Seven quantum particles joined as a network of 9 bonds: bounds from springs

Seven distinguishable particles of mass 1 move in the one-dimensional continuum at zero total momentum. They are bonded along 12, 15, 17, 23, 26, 27, 34, 45, 56, and H = Σpᵢ²/2mᵢ + Σ_bonds v(r), with ħ = 1. Bound the ground-state energy E for v = √r and v = r⁴.

Bounds are rounded outwards (lower ones down, upper ones up), and the constants in their formulas in the safe direction. Percentages come from the printed numbers.

If the kinetic energy is at least Σap², with each p conjugate to its bond, then E is at least the sum of the lowest levels e(a) of ap² + v. The naive split divides each particle's 1/2m equally among its bonds. Any springs kr²/2 on the bonds give a split that wastes nothing: if their ground state has ⟨r²⟩ = (1/2)D on a bond, then a = kD²/2 and p = Σₗ⟨rₗ·r⟩pₗ/⟨r²⟩ (optimized Hall–Post). In the tables D, a and e are rounded down in turn, and sums count each bond of a row. For k = 1 the normal modes' z = ω² solve (z² − 6z + 7)(z⁴ − 12z³ + 49z² − 80z + 43) = 0, and are 1.08, 1.59, 2.25, 3.29, 4.41, 5.38, so Σω = ΣD ≈ 10.03.
bonds | naive a | D | a
12 | 1/6 + 1/8 = 7/24 | 0.98969 | 0.48974
15 | 1/6 + 1/6 = 1/3 | 1.09179 | 0.59600
17 | 1/6 + 1/4 = 5/12 | 1.10379 | 0.60917
23 | 1/8 + 1/4 = 3/8 | 1.14507 | 0.65559
26 | 1/8 + 1/4 = 3/8 | 1.11288 | 0.61925
27 | 1/8 + 1/4 = 3/8 | 1.07985 | 0.58303
34 | 1/4 + 1/4 = 1/2 | 1.20344 | 0.72413
45 | 1/4 + 1/6 = 5/12 | 1.17001 | 0.68446
56 | 1/6 + 1/4 = 5/12 | 1.13617 | 0.64544

For v = √r, scaling gives e(a) ≥ 1.05961 a^(1/5). The best springs obey k ∝ 1/D^(3/4), solved by iteration (0.05 s) and rounded.
bond | naive e | e at k = 1 | tuned k | D | a | e
12 | 0.8281 | 0.91862 | 1 | 1.01395 | 0.51404 | 0.92756
15 | 0.8505 | 0.95542 | 0.91 | 1.14502 | 0.59653 | 0.95559
17 | 0.8894 | 0.95960 | 0.91 | 1.14838 | 0.60004 | 0.95671
23 | 0.8708 | 0.97380 | 0.87 | 1.22651 | 0.65438 | 0.97344
26 | 0.8708 | 0.96276 | 0.9 | 1.17284 | 0.61899 | 0.96268
27 | 0.8708 | 0.95122 | 0.93 | 1.12014 | 0.58344 | 0.95136
34 | 0.9224 | 0.99336 | 0.82 | 1.31825 | 0.71249 | 0.99015
45 | 0.8894 | 0.98223 | 0.85 | 1.26583 | 0.68098 | 0.98123
56 | 0.8894 | 0.97077 | 0.88 | 1.20714 | 0.64116 | 0.96948
Summing over bonds gives E ≥ 7.8816 (naive), 8.66778 (k = 1) and 8.66820 (tuned k). Parabolas α + 0.744 kr²/2 that touch v lie above it, so envelope theory gives Σα + (1/2)Σω ≤ 6.1354 + 4.7423 × √0.744, and E ≤ 10.2259. A Gaussian with variances sD has ⟨H⟩ ≤ 1.1856/s + 7.7082 s^(1/4), so E ≤ 8.7433 at s = 0.678. Write it as exp(−ρ²/4s). Any function of this hyperradius ρ sees at most −0.79040∇² + 5.0853 √ρ in 6 dimensions, the operator that reproduces those terms, so E ≤ 8.7212.
Thus 8.66820 ≤ E ≤ 8.7212. Relative to the best upper bound, the three splits fall short by 9.6%, 0.61% and 0.61%, and the envelope misses by 17%. Tuning the springs closes under 1% of the gap left at k = 1.

For v = r⁴, scaling gives e(a) ≥ 1.06036 a^(2/3). The best springs obey k ∝ D, solved by iteration (0.06 s) and rounded.
bond | naive e | e at k = 1 | tuned k | D | a | e
12 | 0.4663 | 0.65881 | 0.86 | 1.04186 | 0.46675 | 0.63803
15 | 0.5097 | 0.75096 | 0.93 | 1.13075 | 0.59454 | 0.74973
17 | 0.5915 | 0.76198 | 0.95 | 1.14184 | 0.61930 | 0.77040
23 | 0.5514 | 0.80021 | 0.97 | 1.16475 | 0.65797 | 0.80215
26 | 0.5514 | 0.77036 | 0.95 | 1.14350 | 0.62110 | 0.77189
27 | 0.5514 | 0.74002 | 0.93 | 1.12059 | 0.58391 | 0.74077
34 | 0.6679 | 0.85506 | 1 | 1.20888 | 0.73069 | 0.86021
45 | 0.5915 | 0.82354 | 0.98 | 1.18418 | 0.68711 | 0.82566
56 | 0.5915 | 0.79193 | 0.96 | 1.16241 | 0.64857 | 0.79449
Summing over bonds gives E ≥ 5.0726 (naive), 6.95287 (k = 1) and 6.95333 (tuned k). Parabolas α + 1.8 kr²/2 that touch v lie below it, so envelope theory gives Σα + (1/2)Σω ≥ −1.6398 + 4.8879 × √1.8, and E ≥ 4.9180. A Gaussian with variances sD has ⟨H⟩ ≤ 1.2220/s + 35.409 s², so E ≤ 7.0934 at s = 0.258. Functions of its hyperradius see at most −0.81467∇² + 0.73769 ρ⁴ in 6 dimensions, so E ≤ 7.0368.
Thus 6.95333 ≤ E ≤ 7.0368. Relative to the best upper bound, the three splits fall short by 28%, 1.2% and 1.2%, and the envelope misses by 30%. Tuning the springs closes under 1% of the gap left at k = 1.